Effective mass along ∇x from the ground state's density, in a tetragonal lattice with space group P4₂/mcm

In the infinite continuum, H = −∇² + (∇²√ρ)/√ρ has ground state √ρ, where

ρ = 1 + 0.4 C₁ − 0.6 C₂
C₁ = cos x + cos y
C₂ = sin x sin y cos z

The coordinates are the phases of the reciprocal basis vectors, in which ∇² = ∂x² + ∂y² + 1.5∂z². For small k along ∇x the lowest band is φ|k|². Bound φ = m/m*, which is also a mean-field condensate's superfluid fraction at this density.

Bounds are rounded outwards (lower ones down, upper ones up). Percentages come from the printed numbers.

For periodic u, the state √ρ exp(iκ(x + u)) has energy κ²J, where J = ⟨ρ|∇(x + u)|²⟩ is a mean over the cell. The best u is exact to order κ², so φ = min J. Subdividing the cell proves 0.13 ≤ ρ ≤ 1.87, so φ ≥ 0.13. By Cauchy–Schwarz, any conserved current also gives a lower bound. A uniform one gives φ ≥ 1/⟨1/ρ⟩ ≥ 0.71, and straight streamlines (Leggett) the mean of each line's harmonic mean, φ ≥ 0.84. At fixed x, ρ averages to 1 + 0.4 cos x, so the best u(x) gives the harmonic mean of that, φ ≤ 0.92.

Any u has a residual r = ∇·ρ∇(x + u), and correcting it would lower J by exactly ⟨r (−∇·ρ∇)⁻¹ r⟩. Replacing ρ there by its extremes puts the minimum between J − R/0.13 and J − R/1.87, where R = ⟨r (−∇²)⁻¹ r⟩. These ten waves are needed, with −∇²f = tf:

wave | t | mean square
f₁ = sin x | 1 | 1/2
f₂ = cos x sin y cos z | 3.5 | 1/8
f₃ = sin x cos y | 2 | 1/4
f₄ = sin y cos z | 2.5 | 1/4
f₅ = sin 2x | 4 | 1/2
f₆ = cos 2x sin y cos z | 6.5 | 1/8
f₇ = cos x sin 2y cos z | 6.5 | 1/8
f₈ = sin 2x cos 2y | 8 | 1/4
f₉ = sin 2x cos 2z | 10 | 1/4
f₁₀ = sin 2x cos 2y cos 2z | 14 | 1/8

∇x·∇C₁ = −f₁ and ∇x·∇C₂ = f₂. So u = 0 has r = −0.4 f₁ − 0.6 f₂ and R = 0.4²×(1/2)/1 + 0.6²×(1/8)/3.5 ≈ 0.09286, giving 0.28 ≤ φ ≤ 0.96, which gains nothing from below. Next vary u in f₁ and f₂.

−∇·(C₁∇f₁) = f₃ + f₅
−∇·(C₂∇f₁) = −f₆
−∇·(C₁∇f₂) = (5/4) f₄ + (9/4) f₆ + (9/4) f₇
−∇·(C₂∇f₂) = (1/4) f₅ − (1/2) f₈ + (5/8) f₉ − (7/8) f₁₀

With coefficients c₁ and c₂, J = 1 + 0.4 c₁ + 0.15 c₂ + 0.5 c₁² + 0.4375 c₂². Near its minimum, u = −0.4 f₁ − 0.17 f₂ has J ≈ 0.9071 and
r = −0.005 f₂ + 0.16 f₃ + 0.085 f₄ + 0.1345 f₅ + 0.393 f₆ + 0.153 f₇ + 0.051 f₈ − 0.06375 f₉ + 0.08925 f₁₀.
Then R ≈ 0.00986 (its largest parts being 32% from f₃, 30% from f₆ and 23% from f₅), so 0.831 ≤ φ ≤ 0.902. The best u has the symmetry of ∇x·∇ρ, and all such waves up to a cutoff give:

symmetrized waves in u | J ≤ | φ ≥ | φ ≤ | width/(1 − φ) | time
4 with t ≤ 3.5 | 0.904 | 0.850 | 0.900 | 47% | 1 ms
10 with t ≤ 6.5 | 0.896 | 0.882 | 0.895 | 12% | 0.8 ms
23 with t ≤ 11.5 | 0.8940 | 0.8892 | 0.8937 | 4.2% | 1 ms
51 with t ≤ 21.5 | 0.89320 | 0.89228 | 0.89313 | 0.79% | 2 ms
117 with t ≤ 38.5 | 0.89302 | 0.89290 | 0.89302 | 0.11% | 3 ms
263 with t ≤ 66.5 | 0.8929942 | 0.8929853 | 0.8929936 | 0.0078% | 7 ms
580 with t ≤ 116 | 0.89299210 | 0.89299177 | 0.89299208 | 0.00029% | 29 ms

So 1.11983076 ≤ m*/m ≤ 1.11983115. Second order in ρ − 1 gives 1 − 0.09286, which is provably too high, by about 13% of 1 − φ. Along ∇z, φ lies in [0.977, 0.978], so that direction is lighter.

Changing the modulation gives:

ρ | second order | certified φ
1 + 0.2 C₁ − 0.3 C₂ | 0.977 | [0.976, 0.977]
1 − 0.6 C₂ | 0.987 | [0.986, 0.987]
1 + 0.4 C₁ | 0.920 | [0.911, 0.912]